Casimir inequalities for a spin-½ Heisenberg strip with three sites and one square per cell

Each cell n ∈ ℤ has spins aₙ, bₙ and cₙ of length ½ (ħ = 1), and

H = Σₙ [3 (aₙ·bₙ + cₙ·aₙ₊₁ + aₙ·aₙ₊₁) + 4 bₙ·cₙ].

Bound the ground-state energy per cell, e, in exact rationals by adding angular momenta.

Bounds and percentage ranges are rounded outwards (lower ends down, upper ends up), but a fraction's decimal after ≈ is rounded to the nearest. The gap and percentages come from the printed bounds.

Averaged over n, let x = ⟨aₙ·bₙ + cₙ·aₙ₊₁⟩/2, y = ⟨aₙ·aₙ₊₁⟩ and z = ⟨bₙ·cₙ⟩, so that e = 6x + 3y + 4z. A block here is two groups of spins, with one coupling inside each and one between them. The pairs in a group of total length A add up to [A(A + 1) − Σs(s + 1)]/2, and groups of lengths A ≥ B have a scalar product in [−B(A + 1), AB]. A block's lowest level, averaged over its images under the lattice's symmetries, is a linear inequality on the means, and a linear program combines these.

Single bonds give x ≥ −3/4, y ≥ −3/4 and z ≥ −3/4, so e ≥ −9/2 − 9/4 − 3 = −39/4 = −9.75.

Blocks of three spins:
- a₂·(c₁ + b₂) ≥ −½×(1 + 1), so x ≥ −1/2 (the last optimum had −3/4).
- b₁·(a₁ + c₁) ≥ −½×(1 + 1), so x + z ≥ −1 (was −3/2).
- a₂·(a₁ + a₃) ≥ −½×(1 + 1), so y ≥ −1/2 (was −3/4).
Then e = 2x + 4(x + z) + 3y ≥ −1 − 4 − 3/2 = −13/2 = −6.5. An optimal point is x = −1/2, y = −1/2, z = −1/2.

Blocks of four spins:
- a₂·(a₁ + c₁ + b₂) ≥ −½×(3/2 + 1), so 2x + y ≥ −5/4 (was −3/2).
- a₂·(a₁ + c₁ + a₃) ≥ −½×(3/2 + 1), so x + 2y ≥ −5/4 (was −3/2).
Then e = (1/3)(2x + y) + (4/3)(x + 2y) + 4(x + z) ≥ −5/12 − 5/3 − 4 = −73/12 ≈ −6.0833. An optimal point is x = −5/12, y = −5/12, z = −7/12.

Blocks of five spins:
- a₂·(a₁ + c₁ + b₂ + a₃) ≥ −½×(2 + 1), so x + y ≥ −3/4 (was −5/6).
Then e = (x + y) + (x + 2y) + 4(x + z) ≥ −3/4 − 5/4 − 4 = −6. An optimal point is x = −1/4, y = −1/2, z = −3/4. Such blocks of six gain nothing in x, y and z alone.

All two-group blocks of up to six among seven consecutive spins (ordered a₁, b₁, c₁, a₂, …), with 12 unknowns, stay at −6.

From above, take products of blocks in which two groups at full length are coupled to their least total spin. The projection theorem gives the moments, and a bond between blocks has their product. Periods of 1, 2 and 3 cells were searched.
- Single spins, repeated every two cells: point a₁, c₁, b₂ up and b₁, a₂, c₂ down. Then x = −1/4, y = −1/4 and z = −1/4, so e ≤ −13/4 = −3.25.
- Pairs, repeated every two cells: couple a₁ with a₂ to a singlet, so that ⟨a₁·a₂⟩ = −3/4; likewise b₁ with c₁; likewise b₂ with c₂. Then x = 0, y = (−3/4 + 0)/2 = −3/8 and z = −3/4, so e ≤ −33/8 = −4.125.
- Up to five spins, repeated every two cells: couple a₁ + c₁ (spin 1) with b₁ + a₂ (spin 1) to a singlet, so that, for example, ⟨a₁·b₁⟩ = −1/2; couple b₂ with c₂ to a singlet, so that ⟨b₂·c₂⟩ = −3/4. Then x = (−2×1/2 + 2×0)/4 = −1/4, y = (−1/2 + 0)/2 = −1/4 and z = (−1/2 − 3/4)/2 = −5/8, so e ≤ −19/4 = −4.75.

Numerically, weighted clusters of 13 spins certify e ≥ −5.408 (0.7 s for the best cluster tried), and a matrix-product state of bond dimension 32 certifies e ≤ −5.276 (2 s). The gap between the rational bounds −6 and −19/4 is 1.25, about 24% of |e| ≈ 5.276. By the numerical bounds, the rational lower bound's own error is 47 to 58% of that gap.

The matrix-product state has x = −0.3115, y = −0.3303 and z = −0.6041 (uncertified). Its excess over −6 is the sum of each inequality's slack times its multiplier:

inequality | slack | multiplier | product
x + y ≥ −3/4 | 0.1082 | 1 | 0.1082
x + 2y ≥ −5/4 | 0.2779 | 1 | 0.2779
x + z ≥ −1 | 0.0844 | 4 | 0.3376

These products, from the rounded means, add up to 0.7237.

With coupling J on the z bonds, e = 6x + 3y + Jz. The inequalities above give:

J | optimal x, y, z | e ≥
0 to 3 | −1/2, −1/4, −1/2 | −15/4 − (1/2)J
3 to 12 | −1/4, −1/2, −3/4 | −3 − (3/4)J